Stark shift of vinyl thiocyanate at 10 kV/cm

Treat vinyl thiocyanate (SMILES C=CSC#N), with the dihedral C–C–S–C near 155°, as a rigid rotor with principal axes a, b and c, ignoring nuclear spin and any torsion or inversion (whose tunnelling can average away a component of a real dipole). Its calculated dipole (B3LYP/def2-SVPD) is 4.08 D along the a axis, 0.45 D along the b axis and 0.24 D along the c axis. With no angular momentum about the field, a state is a function of the field's direction n = (x, y, z) in the frame (a, b, c). In GHz, with its rounded rotational constants, a coupling of 0.5034 per D·kV/cm and L = −i n×∇ on the unit sphere,

H = 13.7 L_x² + 2.29 L_y² + 1.99 L_z² − 20.5x − 2.3y − 1.2z.

Bound its lowest eigenvalue E, and how well 10 kV/cm orients the dipole. All claims are about this model, not about experiment.

Bounds, including derived ones and any figure marked "at least", are rounded outwards (lower ones down, upper ones up), and the field term's minimum is rounded down. Gaps and percentages come from the printed bounds.

The field term alone gives E ≥ −20.6635. To use the kinetic energy, take Barta's bound E ≥ min Hψ/ψ with ψ = exp(k·n). The linear part of this local energy is (4.28k_x − 20.5)x + (15.69k_y − 2.3)y + (15.99k_z − 1.2)z, and the rest is −13.7(n×k)_x² − 2.29(n×k)_y² − 1.99(n×k)_z². Cancelling the linear part, with k ≈ (4.79, 0.147, 0.075), proves E ≥ −52.9, worse than before. The better choice k = (1.86, 0.1, 0.053) has

Hψ/ψ ≈ −12.5392x − 0.731y − 0.3525z − 0.0263x² + 0.7403xy + 0.4515xz − 6.9231y² + 0.1452yz − 8.0595z².

Add 8.076(x² + y² + z² − 1), which is zero, and complete the squares:

8.05(x + 0.04598y + 0.02804z − 0.7789)² + 1.136(y + 0.05478z − 0.06797)² + 0.006776(z + 0.5597)² − 12.9665.

Done in exact fractions, this gives E ≥ −12.967.

From above, k = (2.17, 0.1, 0.06) has |⟨n⟩| = coth 2|k| − 1/(2|k|) = 0.7702530, with |k| = 2.173131, and energy (0.7702530/2.173131)(2.14·2.17² + 7.845·0.1² + 7.995·0.06² − 20.5·2.17 − 2.3·0.1 − 1.2·0.06). Hence E ≤ −12.264.

For a convergent ladder, keep the spherical harmonics up to J, and within the rest replace the field term by its minimum, about −20.6635. That lowers H and leaves only shell J + 1 coupled; higher shells lie above 1.99(J + 2)(J + 3) − 20.6635. At J = 0 the coupled levels solve E = −20.5²/[3(−16.38 − E)] − 2.3²/[3(−4.97 − E)] − 1.2²/[3(−4.67 − E)], and the bound is the least of all these.

J | lower | Ritz (upper) | gap/|E| | time
0 | −23 | 0 | 187% | 6 ms
1 | −16.8 | −9.9 | 56% | 6 ms
2 | −12.68 | −12.01 | 5.4% | 6 ms
3 | −12.310 | −12.282 | 0.23% | 9 ms
4 | −12.29918 | −12.29856 | 0.0050% | 8 ms
5 | −12.299014 | −12.299006 | 6.5×10⁻⁵% | 10 ms
6 | −12.299013 | −12.299012 | 8.1×10⁻⁶% | 10 ms

So the exponentials miss E by 5.4% from below and 0.28% from above, and the ladder passes them at J = 2 and J = 3. Second-order perturbation theory, −(20.5²/4.28 + 2.3²/15.69 + 1.2²/15.99)/3 = −32.9, is too low by at least 20. Harmonic libration about the field, with quanta 9.128 and 10.05, gives half their sum less 20.6635, or −11.07, too high by at least 1.2. Taken alone, the dipole along a gives [−12.242, −12.241], the dipole along b gives [−0.11192, −0.11191] and the dipole along c gives [−0.029986, −0.029985]; their sum is too low by at least 0.083.

E is concave in the field, and its slope against the relative field is −√(20.5² + 2.3² + 1.2²)⟨cos⟩, for the angle between dipole and field. At 9.9 and 10.1 kV/cm it is at least −12.1404 and −12.45788, against at most −12.29901 midway. So (−12.1404 + 12.29901)/0.01 ≤ √(20.5² + 2.3² + 1.2²)⟨cos⟩ ≤ (−12.29901 + 12.45788)/0.01, and for vinyl thiocyanate ⟨cos⟩ lies in [0.7675, 0.7689]. The last Ritz state has ⟨n⟩ = (0.769, 0.039, 0.02), uncertified, for a dipole along (0.992, 0.111, 0.058). The next eigenvalue of this H, 4.28 above E without a field, lies in [3.713884, 3.713890] by the last row's matrices, which is 16.0128 to 16.0130 above it.

Gaps and ratios use the printed bounds unless stated. Intermediate decimals and uncertified values are each rounded from full precision. The comparisons with E use the table's best bounds, which are tighter than the worked exponentials'.